Bounds on the magnetization of the Hubbard model on the square lattice with flux π at n = 1

Spin-½ electrons move on an infinite two-dimensional lattice with sites A and B in each cell. Each cell's bonds, with the far end's cell offset in brackets, are of two types:
  α: A–B, B–A(1,0), with t = 1
  β: A–A(0,1), with t = 1; B–B(0,1), with t = −1
Each site has four bonds.

  H = −Σ_bonds t T_ij + Σ_sites (U/2) q_i²,

with T_ij = Σ_σ (c†_iσ c_jσ + h.c.) and q_i = n_i − 1. Here U = 1. There is n = 1 electron per site. Let m be twice the total Sᶻ per site, and e(m) the lowest energy per site at that m. How large can m be in a ground state, with and without a field term −b m?

Bounds are rounded outwards (lower ones down, upper ones up), and the lines' intercepts down; a tiny safety margin can shift even round values. Percentages come from the printed numbers, and the percentage of saturation is rounded up.

Lower bounds come from Anderson's argument. In a symmetry-averaged state equivalent terms have equal means, so one cell of H − 2bSᶻ has the same mean as any cluster operator h with the same total coefficient for each type of term. That mean is at least the lowest level of h over all particle numbers. All sites are equivalent. Symmetries may change signs of c, so within a type a hopping on a bond of opposite t counts with a minus sign. The coefficients are optimized on the sites A00 B00 A01 B01, and then on B00 A01 B01 A02 B02 B03 A11 A12, there with T_ij and S_i·S_j allowed on further pairs (S_i the spin at i), in 10 s a point. Sites are named by position, so B10 is site B of cell (1,0). Upper bounds are from strips in matrix-product states of bond dimension up to 64. The gap between the two is given relative to the energy 1.495 that the lowest trial state gains over uncorrelated sites, filled at random so as to minimize just the on-site terms. These have energy 0.

At m = 1/4, with sites numbered from 1 as listed, the coefficients on four sites, at b = 2.584, round to
  h = −2(T_12 + T_34)/2 − T_13 + T_24 + 0.5(q_1² + q_3²)/2 + 0.5(q_2² + q_4²)/2 − 5.168(Sᶻ_1 + Sᶻ_3)/2 − 5.168(Sᶻ_2 + Sᶻ_4)/2.
With 0, 1, 2, … electrons the lowest levels are about 1.00, −1.96, −4.91, −5.05, −5.173, −5.05, −4.91, −1.96, 1.00. The proved minimum gives e ≥ [−5.1735 + 2.584 × 0.5]/2 ≥ −1.941.

At m = 3/4, the coefficients on four sites, at b = 2.59, round to
  h = −2(T_12 + T_34)/2 − T_13 + T_24 + 0.5(q_1² + q_3²)/2 + 0.5(q_2² + q_4²)/2 − 5.18(Sᶻ_1 + Sᶻ_3)/2 − 5.18(Sᶻ_2 + Sᶻ_4)/2.
The levels are about 1.00, −1.96, −4.92, −5.05, −5.180, −5.05, −4.92, −1.96, 1.00. The proved minimum gives e ≥ [−5.1801 + 2.59 × 1.5]/2 ≥ −0.648.

The table's other lower bounds, including all those on 8 sites, come from separate certificates that are not shown. Unless stated otherwise, what follows uses the better lower bound in each row. Full polarization is m = 1. Each certificate holds at every m, as a line of slope b below e(m).
m | lower bound, 4 sites | lower bound, 8 sites | upper bound | gap | the better bound's line
0 | −2.587 | −1.764 | −1.495 | 18% | −1.764
1/4 | −1.941 | −1.693 | −1.252 | 29% | −1.838 + 0.577m
1/3 | −1.726 | −1.601 | −1.147 | 30% | −2.145 + 1.63m
1/2 | −1.295 | −1.249 | −0.901 | 23% | −2.484 + 2.469m
2/3 | −0.864 | −0.835 | −0.642 | 13% | −2.497 + 2.493m
3/4 | −0.648 | −0.627 | −0.501 | 8.4% | −2.507 + 2.506m
The fully polarized state is a single product state, with e(1) = 0 exactly.

Without a field, no line may lie above a trial energy at the ground state's m. Here the state with m = 0 reaches −1.495, so m ≤ (−1.495 + 2.145)/1.63 ≤ 0.40. That is 40% of saturation at most. The lattice is bipartite with equal sublattices and half filled, so by Lieb's theorem finite periodic samples of even length have singlet ground states. By convexity and spin reversal e(0) is the minimum, so full polarization costs at least 0.000 + 1.495 = 1.495 and at most 0.000 + 1.764 = 1.764 per site. To beat the state with m = 3/4, saturation needs b ≥ (0.000 + 0.501)/0.25 ≥ 2.004.

In a field, m minimizes e − bm. A line a + sm and a trial value Φ of e − bm then require a + (s − b)m ≤ Φ.
  At b = 0.5 the state with m = 0 reaches −1.495, so m ≤ (−1.495 + 2.484)/(2.469 − 0.5) ≤ 0.51.
  At b = 1 the state with m = 1/4 reaches −1.502, so m ≤ (−1.502 + 2.497)/(2.493 − 1) ≤ 0.67.
  At b = 1.5 the state with m = 1/2 reaches −1.651, so m ≤ (−1.651 + 2.507)/(2.506 − 1.5) ≤ 0.86.
  At b = 2 the state with m = 3/4 reaches −2.001, so m ≥ (−2.001 + 1.764)/(0 − 2) ≥ 0.11.

Convexity also brackets the field that holds a given m between chords (lower limits under 0.01 are left out):
  m = 1/4: b ≤ (0.000 + 1.693)/0.75 ≤ 2.26
  m = 1/3: b ≤ (0.000 + 1.601)/(2/3) ≤ 2.41
  m = 1/2: b ≥ (−1.249 + 1.495)/0.5 ≥ 0.49 and b ≤ (0.000 + 1.249)/0.5 ≤ 2.50
  m = 2/3: b ≥ (−0.835 + 1.252)/(5/12) ≥ 1.00 and b ≤ (0.000 + 0.835)/(1/3) ≤ 2.51
  m = 3/4: b ≥ (−0.627 + 1.252)/0.5 ≥ 1.25 and b ≤ (0.000 + 0.627)/0.25 ≤ 2.51